He⁺ at 1 bohr from a dielectric, m = 1: a lower bound from the local energy, built term by term

An electron is kept in z > 0 by a hard wall, and is at distance b from a nucleus B of charge 2, fixed on the z axis at z = 1. Its distance from B's mirror image A is a. The medium behind the wall gives each charge an image of −0.2 times that charge. E is the lowest level with angular momentum 1 about the z axis. In atomic units, without the constant Coulomb energy between A and B,
  H = −∇²/2 + V, with V = 2/(5a) − 2/b − 1/(20z).
A large variational calculation gives E ≈ −0.267049 (computed), and the continuum for this symmetry starts at −0.00125. The task is to prove a lower bound without a basis set.

Use the prolate spheroidal coordinates λ = (a + b)/2 and μ = (a − b)/2, and let p = λ² − μ², so that λ ≥ 1, 0 ≤ μ ≤ 1 and V = −1/(20λμ) − 8λ/(5p) − 12μ/(5p). The lowest state is unique and has no nodes beyond those that its symmetry forces, so it is χ times a function of λ and μ, where χ = x + iy. As ∇²χ = 0, ∇²(χf) = χΔf, where Δf = ∇²f + 2∇χ·∇f/χ. Then
  |∇λ|² = (λ² − 1)/p, |∇μ|² = (1 − μ²)/p, ∇λ·∇μ = 0, Δλ = 4λ/p, Δμ = −4μ/p.

The local energy of φ = χ exp(−S) is
  W = Hφ/φ = V + ΔS/2 − |∇S|²/2.
For any state ψ of this form, integration by parts gives ⟨ψ|H − W|ψ⟩ = ∫|∇ψ − ψ∇φ/φ|²/2 ≥ 0, so E ≥ inf W (Barta's inequality). Here S must be finite inside the region. It may have cusps, but no kink across a surface, which would add a delta function to W. W is concave in the coefficients of S, so optimizing them is a convex problem with one constraint for each configuration, and only a few constraints are active. Adding a multiple of f to S changes W at the rate Δf/2 − ∇S·∇f. It can raise the best bound by at most its coefficient times the sum of these rates, weighted by the active constraints' Lagrange multipliers. Limits are for ε → 0⁺. Where W diverges, the constraint is that its leading coefficient is not negative, and the rates are those of that coefficient. The rates use the printed coefficients. Multipliers and optimized values are only computed. The multipliers add up to 1, apart from those where W diverges, and negligible ones are left out. “Proved” means that W ≥ the bound, with its denominators cleared, was verified rigorously for all configurations by Bernstein subdivision. Proved bounds are rounded down, and the gaps and their percentages come from the bounds and E as printed.

Start with S = αλ + βμ + γ ln(λμ), for which
  W = −γ(λ² − 1)/(2λ²p) − γ(1 − μ²)/(2μ²p) − 1/(20λμ) + 2(5α − 4)λ/(5p) − 2(5β + 6)μ/(5p) − (γ/λ + α)²(λ² − 1)/(2p) − (1 − μ²)(γ/μ + β)²/(2p).
With γ = −0.08, β = −1.1 and α = 0.95, E ≥ −0.47 is proved, which leaves a gap of 0.20 to the computed E.
At the optimum, the active constraints are:
  (1) λ = 1/ε + 1, μ = 1.5ε (far away): W → −α²/2 − 2γ²/9 − 2γ/9 − 1/30, multiplier 0.74
  (2) λ = 1, μ = 0.49 (between A and B, 0.51 from B): multiplier 0.26
Constraint (2) lies on λ = 1, where
  W = −γ/(2μ²) − 1/(20μ) + 2(5α − 4)/(5(1 − μ²)) − 2(5β + 6)μ/(5(1 − μ²)) − (γ/μ + β)²/2.

Each new term comes from a scan of simple ones, with constants sized from the variational wave function. Every candidate in turn is added, with all the coefficients roughly optimized, and one is picked by how much of the gap it closes, with a penalty for a long Δf. The other candidates shown are sampled afterwards, favouring those that gain, but leaving out any that beat it or nearly tie. Pairs of the candidates shown are tried too, though some may be skipped. A pair is kept only if it looks clearly better than those tried that include the term picked and have no tiny coefficient. The search also tries dropping a term that it added earlier, or changing any constant in it. These tries are reported only when they are adopted.

Round 1. About 60 candidates are tried for a term δf, including these:
  f = ln(1 + λμ), Δf = (μ² − λ²)/(p(1 + λμ)²).
  f = λμ², Δf = 2(λ − 3λμ²)/p.
  f = 1/(2 + λ + μ), Δf = (4(μ − λ)/(2 + λ + μ)² + 2(λ² − μ²)/(2 + λ + μ)³)/p.
  f = ln(λ), Δf = (1/λ² + 3)/p.
  f = 1/(5 + λ + μ), Δf = (4(μ − λ)/(5 + λ + μ)² + 2(λ² − μ²)/(5 + λ + μ)³)/p.
With all the coefficients optimized again:
  f | rates at (1), (2) | weighted sum | best δ | bound
  ln(1 + λμ) | −0.059, 0.62 | 0.12 | 0.78 | −0.400
  λμ² | 0, 1.6 | 0.42 | 0.022 | −0.460
  1/(2 + λ + μ) | 0, −0.19 | −0.049 | −5.1 | −0.351
  ln(λ) | 0, 2.6 | 0.68 | 0.64 | −0.289
  1/(5 + λ + μ) | 0, −0.058 | −0.015 | −21 | −0.357
Keep ln(λ), so that S = αλ + βμ + γ ln(λμ) + δ ln(λ).
With δ = 0.64, γ = −0.74, β = −0.64 and α = 0.722, E ≥ −0.29 is proved, which leaves a gap of 0.023.
At the optimum, the active constraints are:
  (1) λ = 3.92, μ = 0.31 (3.6 from B): multiplier 0.86
  (2) λ = 2, μ = 1 (on the axis, 1.0 from B): multiplier 0.14
  (3) λ = 1 + ε, μ = 1 (at B): εW → α − β + δ − 2, multiplier 0.028
Constraint (2) lies on μ = 1, where
  W = −(γ + δ)/(2λ²) − 1/(20λ) − 2(5β − 5δ + 6)/(5(λ² − 1)) + 2(5α − 4)λ/(5(λ² − 1)) − (γ/λ + δ/λ + α)²/2.

Round 2. About 55 candidates are tried for a term ηf, including these:
  f = 1/(2 + λ + μ).
  f = μ⁶, Δf = 6(5μ⁴ − 9μ⁶)/p.
  f = 1/(6 + μ), Δf = (4μ/(6 + μ)² + 2(1 − μ²)/(6 + μ)³)/p.
  f = 1/(1.5 + μ), Δf = (4μ/(1.5 + μ)² + 2(1 − μ²)/(1.5 + μ)³)/p.
  f = 1/(2 − μ), Δf = (2(1 − μ²)/(2 − μ)³ − 4μ/(2 − μ)²)/p.
  f = μ³, Δf = 6(μ − 3μ³)/p.
With all the coefficients optimized again:
  f | rates at (1), (2), (3) | weighted sum | best η | bound
  1/(2 + λ + μ) | 0.0042, 0.0082, 0 | 0.0048 | 1.2 | −0.2847
  μ⁶ | 0.011, −4, −6 | −0.72 | −0.024 | −0.2824
  1/(6 + μ) | −0.00324, 0.0136, 0.0204 | −0.00031 | −52 | −0.2760
  1/(1.5 + μ) | −0.032, 0.11, 0.16 | −0.0076 | −2.0 | −0.2743
  1/(2 − μ) | 0.061, −0.67, −1 | −0.069 | −0.32 | −0.2795
  μ³ | 0.095, −2, −3 | −0.28 | −0.068 | −0.2787
Keep 1/(1.5 + μ), so that S = αλ + βμ + γ ln(λμ) + δ ln(λ) + η/(1.5 + μ).
With η = −1.96, δ = 0.81, γ = −0.95, β = −0.802 and α = 0.702, E ≥ −0.2745 is proved, which leaves a gap of 0.0075.
At the optimum, the active constraints are:
  (1) λ = 2.78, μ = 0.64 (2.1 from B): multiplier 0.6593
  (2) λ = 7.06, μ = 0.16 (6.9 from B): multiplier 0.34
  (3) λ = 1, μ = 0.97 (between A and B, 0.030 from B): multiplier 0.0007

Round 3. About 55 candidates are tried for a term ζf, including these:
  f = ln(1 + λμ).
  f = λμ, Δf = 0.
  f = λ², Δf = 2(5λ² − 1)/p. It makes ε²W → −2ζ² at λ = 1/ε + 1, μ = 1, so ζ = 0.
  f = μ²/λ², Δf = 2(1/λ² − 3μ²/λ⁴ − 6μ²/λ²)/p.
  f = ln(1.3 − μ), Δf = (4μ/(1.3 − μ) − (1 − μ²)/(1.3 − μ)²)/p.
  f = λμ/(10 + λμ), Δf = −20/(10 + λμ)³.
  f = ln(3 + λμ), Δf = (μ² − λ²)/(p(3 + λμ)²).
With all the coefficients optimized again:
  f | rates at (1), (2), (3) | weighted sum | best ζ | bound
  ln(1 + λμ) | −0.053, 0.23, 0.61 | 0.044 | 0.10 | −0.2710
  λμ | 0.033, 0.73, 1.5 | 0.27 | 0.018 | −0.2707
  μ²/λ² | 0.019, 0.0012, −120 | −0.071 | −0.0063 | −0.2742
  ln(1.3 − μ) | −0.0548, −0.105, 90.5 | −0.0085 | no gain (meaning under about 1% of what is left to gain)
  λμ/(10 + λμ) | −0.0037, 0.051, 0.11 | 0.015 | 0.36 | −0.2704
  ln(3 + λμ) | −0.015, 0.15, 0.34 | 0.041 | 0.13 | −0.2703
Keep ln(3 + λμ), so that S = αλ + βμ + γ ln(λμ) + δ ln(λ) + η/(1.5 + μ) + ζ ln(3 + λμ).
With ζ = 0.13, η = −1.84, δ = 0.8, γ = −0.994, β = −0.811 and α = 0.697, E ≥ −0.2704 is proved, which leaves a gap of 0.0034.
At the optimum, the active constraints are:
  (1) λ = 3.42, μ = 0.74 (2.7 from B): multiplier 0.85
  (2) λ = 5.09, μ = 0.15 (4.9 from B): multiplier 0.13
  (3) λ = 1, μ = 0.48 (between A and B, 0.52 from B): multiplier 0.02

Round 4. About 50 candidates are tried for a term κf, including these:
  f = 1/(10 + λ − μ), Δf = (2(λ² − μ²)/(10 + λ − μ)³ − 4(λ + μ)/(10 + λ − μ)²)/p.
  f = μ⁴/λ, Δf = 2(6μ²/λ − μ⁴/λ³ − 15μ⁴/λ)/p.
  f = ln(10 + λ), Δf = (4λ/(10 + λ) − (λ² − 1)/(10 + λ)²)/p.
  f = ln(3 + λ − μ), Δf = (4(λ + μ)/(3 + λ − μ) + (μ² − λ²)/(3 + λ − μ)²)/p.
  f = ln(λ² + μ²), Δf = 2(2 + 3λ² + 3μ²)/(λ² + μ²)².
  f = ln(1 + λ), Δf = (4λ/(1 + λ) − (λ² − 1)/(1 + λ)²)/p.
  f = λμ.
The rates are left out, because not all their weighted sums are reliable.
With all the coefficients optimized again:
  f | best κ | bound
  1/(10 + λ − μ) | 5.6 | −0.26894
  μ⁴/λ | 0.0037 | −0.27014
  ln(10 + λ) | −0.25 | −0.26998
  ln(3 + λ − μ) | −0.14 | −0.26912
  ln(λ² + μ²) | 0.0089 | −0.27021
  ln(1 + λ) | −0.25 | −0.26890
  λμ | 0.0089 | −0.27023
Some of their pairs, including the one that looked best, as κf + νg:
  f | g | best κ, ν | bound
  ln(10 + λ) | λμ | −0.25, 0.0050 | −0.2700
  ln(1 + λ) | λμ | −0.27, 0.0049 | −0.2688
  ln(3 + λ − μ) | λμ | −0.30, 0.012 | −0.2682
  ln(10 + λ) | ln(λ² + μ²) | −0.33, 0.012 | −0.2697
Keep ln(3 + λ − μ) and λμ, so that S = αλ + βμ + γ ln(λμ) + δ ln(λ) + η/(1.5 + μ) + ζ ln(3 + λμ) + κ ln(3 + λ − μ) + νλμ.
With ν = 0.012, κ = −0.3, ζ = 0.156, η = −1.86, δ = 0.86, γ = −0.9997, β = −0.9184 and α = 0.7192, E ≥ −0.2682 is proved, which leaves a gap of 0.0012.
At the optimum, the active constraints are:
  (1) λ = 3.19, μ = 0.52 (2.7 from B): multiplier 0.737
  (2) λ = 5.3, μ = 1 (on the axis, 4.3 from B): multiplier 0.26
  (3) λ = 2, μ = 0.07 (1.9 from B): multiplier 0.002
  (4) λ = 1, μ = 0.16 (between A and B, 0.84 from B): multiplier 0.001
  (5) λ = 1 + ε, μ = 1 (at B): εW → α − β + δ + 4η/25 + 2κ/3 − 2, multiplier 0.039

Round 5. About 40 candidates are tried for a term τf, including these:
  f = μ³.
  f = μ/λ², Δf = −6(μ/λ⁴ + μ/λ²)/p.
  f = ln(1.2 − μ²), Δf = (2(5μ² − 1)/(1.2 − μ²) + 4(μ⁴ − μ²)/(1.2 − μ²)²)/p.
  f = 1/(1 + λ − μ), Δf = (2(λ² − μ²)/(1 + λ − μ)³ − 4(λ + μ)/(1 + λ − μ)²)/p.
One more from the sample is left out, because its weighted sum of rates is unreliable.
With all the coefficients optimized again:
  f | rates at (1), (2), (3), (4), (5) | weighted sum | best τ | bound
  μ³ | 0.16, −0.22, 0.10, 0.94, −3 | −0.055 | −0.0032 | −0.26809
  μ/λ² | 0.018, 0.0051, 0.88, 5.4, −3 | −0.095 | −0.0045 | −0.26781
  ln(1.2 − μ²) | −0.19, 0.74, −0.62, −2.5, 10 | 0.44 | 0.00076 | −0.26801
  1/(1 + λ − μ) | 0.021, 0.014, 0.38, 1.3, −2 | −0.057 | −0.0073 | −0.26784
Keep μ/λ², so that S = αλ + βμ + γ ln(λμ) + δ ln(λ) + η/(1.5 + μ) + ζ ln(3 + λμ) + κ ln(3 + λ − μ) + νλμ + τμ/λ².
With τ = −0.0046, ν = 0.0125, κ = −0.29, ζ = 0.137, η = −1.87, δ = 0.852, γ = −0.99947, β = −0.90735 and α = 0.7194, E ≥ −0.26784 is proved, which leaves a gap of 0.00079.

In all, S = 0.7194λ − 0.90735μ − 0.99947 ln(λμ) + 0.852 ln(λ) − 1.87/(1.5 + μ) + 0.137 ln(3 + λμ) − 0.29 ln(3 + λ − μ) + 0.0125λμ − 0.0046μ/λ²
gives E ≥ −0.26784. The gap is 0.39% of the first one, and 0.30% of the binding energy. Optimized, all the terms give −0.26781, and leaving out one that was added earlier would give:
  without ln(λ): −0.301
  without 1/(1.5 + μ): −0.2785
  without ln(3 + λμ): −0.2696
  without ln(3 + λ − μ): −0.2701
  without λμ: −0.26854